Boundary terms in a cluster bound for the Kondo–Hubbard model on the ladder with unequal legs at n = 1

Spin-½ electrons move on an infinite one-dimensional lattice with sites A and B in each cell. Each site i also has a localized spin ½, labelled i′. Each cell's bonds, with the far end's cell offset in brackets, are of three types:
  α (one leg): A–A(1), with t = 1
  β (the other leg): B–B(1), with t = 0.3
  γ (rungs): A–B, with t = 0.5
Each site has three bonds.

  H = −Σ_bonds t T_ij + Σ_sites [(U/2) q_i² + J_K S_i·S_i′],

with T_ij = Σ_σ (c†_iσ c_jσ + h.c.), q_i = n_i − 1 and S_i the spin at i. Here U = 16 and J_K = 1. There is n = 1 electron per site, and e is the ground-state energy per site.

Take the cluster A0 A1 B1 B2, with sites numbered 1 to 4 in that order. Sites are named by position, so B1 is site B of cell 1. Which equalities between the means of equivalent operators raise its lower bound on e most, starting from equal weights?

Bounds are rounded outwards (lower ones down, upper ones up). Gaps and percentages come from the printed numbers.

Averaging a ground state over the lattice's symmetries keeps its energy and gives equivalent terms equal means. So if a cluster operator h has the same total coefficient, for each type of term, as one cell of H, then 2e = ⟨h⟩, which is at least the lowest level λ of h over all sectors of particle number and Sᶻ. Particle–hole symmetry makes a chemical potential unnecessary. A cluster's means refer to the lowest state of h, or to a mixture if there are several. The cluster has the bonds α 12, β 34, γ 23. Equal weights give
  h = −T_12 − 0.3 T_34 − 0.5 T_23 + 0.5(S_1·S_1′ + S_2·S_2′ + S_3·S_3′ + S_4·S_4′) + 4(q_1² + q_2² + q_3² + q_4²),
and e ≥ −0.85006. The largest sector has 346 states.

Upper bounds come from trial states. Uncorrelated sites, filled at random so as to minimize just the on-site terms, have energy −0.75. A Fermi sea among frozen local spins (hardly any net spin) gives e ≤ −0.33077. Matrix-product states of bond dimension 16, 40 and 100 give e ≤ −0.78844, −0.79102 and −0.79103. A gap is the distance from a lower bound to −0.79103, relative to the energy −0.75 + 0.79103 = 0.04103 gained over the uncorrelated sites.

If operators F and G are equivalent in the lattice, a multiple of F − G may be added to h, and the best one forces ⟨F⟩ = ⟨G⟩. We write X_ij = Σ_σ (c†_iσ c_jσ + h.c.)(n_i,−σ − ½) and S_ij = ½ c†_i σ c_j + h.c. (σ being the Pauli matrices). For the five types of operator whose means disagree most, among simple ones on up to three orbitals, imposing just the most violated relation gives
  S_1′·S_3′ − S_2′·S_4′, with mean 0.015: e ≥ −0.84999;
  S_3′·S_13 − S_4′·S_24, with mean 0.015: e ≥ −0.84986;
  S_2·S_4′ − S_1·S_3′, with mean 0.015: e ≥ −0.84999;
  S_2′·S_4 − S_1′·S_3, with mean 0.015: e ≥ −0.85000;
  S_1·S_3 − S_2·S_4, with mean 0.014: e ≥ −0.85000.
Each step below makes such trials and keeps the best, reoptimizing all coefficients. An arrow is a translation, and ~ another symmetry.
step | F | G | their sites | ⟨F⟩, ⟨G⟩ before | both after | lower bound | its rise as a share of the starting gap
1 | S_3′·S_13 | S_4′·S_24 | B1 A0 → B2 A1 | 0.017, 0.002 | 0.009 | −0.84986 | 0.3%
2 | S_1′·S_13 | S_2′·S_24 | A0 B1 → A1 B2 | 0.013, −0.005 | 0.003 | −0.84756 | 3.9%
3 | X_13 | X_24 | A0 B1 → A1 B2 | 0.004, −0.002 | 0.002 | −0.84631 | 2.1%
4 | S_2·S_2′ | S_1·S_1′ | A1 → A0 | −0.681, −0.685 | −0.682 | −0.84565 | 1.1%
5 | S_1·S_3′ | S_2·S_4′ | A0 B1 → A1 B2 | −0.001, −0.005 | −0.004 | −0.84565 | 0%

At step 3 the largest mismatch, 0.009 between S_2·S_4′ and S_1·S_3′, would have gained 0.00003, against 0.00125 for the one kept. Steps 1, 2, 3 and 5 bring in operators that h did not contain. Rounded to three decimals, the final certificate adds to h
  0.832(S_3′·S_13 − S_4′·S_24) + 0.301(S_1′·S_13 − S_2′·S_24) + 0.806(X_13 − X_24) + 0.482(S_2·S_2′ − S_1·S_1′) + 0.004(S_1·S_3′ − S_2·S_4′).
With 0, 1, 2, … electrons the lowest levels are about 16.00, 9.97, 4.90, 1.16, −1.691, 1.16, 4.90, 9.97, 16.00. The proved minimum gives e ≥ −1.69129/2 ≥ −0.84565.

Optimizing the weights of H's terms imposes 4 relations and gives −0.84200. Whole families (on any orbitals, primed or not), with P_ij = c†_i↑ c†_i↓ c_j↓ c_j↑ + h.c., add to that:
family | more relations | lower bound | share of that gap closed
+ S_k·S_ij | 2 | −0.84182 | 0.4%
+ X_ij | 2 | −0.84188 | 0.2%
+ q_k² S_i·S_j | 12 | −0.84189 | 0.2%
+ q_i q_j | 1 | −0.84192 | 0.2%
+ P_ij | 1 | −0.84192 | 0.2%
+ q_i² q_j² | 1 | −0.84194 | 0.1%
+ the families on up to two orbitals together | 11 | −0.84181 | 0.4%
+ the families on up to three orbitals together | 25 | −0.84179 | 0.4%
The single families' largest mismatches at the optimized weights are S_3′·S_13 0.011 against S_4′·S_24 −0.002; X_31 0.007 against X_42 −0.001; q_4² S_2·S_4′ −0.00002 against q_3² S_1·S_3′ −0.0002; q_2 q_4 −0.00001 against q_1 q_3 −0.0001; P_24 −0.00001 against P_13 −0.0001; q_1² q_3² 0.0001 against q_2² q_4² 0.00005.
The family S_i·S_j, with six relations, gains next to nothing alone and has no row. The last row took 1 s from a warm start, and the five chosen relations reach 53% of its gain over their starting point.

The gap 0.05076 of the best bound splits among the terms of H by the difference of their uncertified means:
term | coefficient per site | mean in the bound | in the best trial state | part of the gap
S_i·S_i′ on A | 0.5 | −0.68002 | −0.73800 | −0.029
q_i² on A | 4 | 0.02403 | 0.00856 | −0.062
S_i·S_i′ on B | 0.5 | −0.74794 | −0.74871 | −0.0004
q_i² on B | 4 | 0.00211 | 0.00146 | −0.003
T_ij on α bonds | −0.5 | 0.41299 | 0.13518 | 0.139
T_ij on β bonds | −0.15 | 0.07264 | 0.03480 | 0.006
T_ij on γ bonds | −0.25 | 0.05996 | 0.05981 | 0.00004

Result: −0.84179 ≤ e ≤ −0.79103, a gap of 124%. The lower bound comes from adding the families on up to three orbitals together, by a separate certificate that is not shown.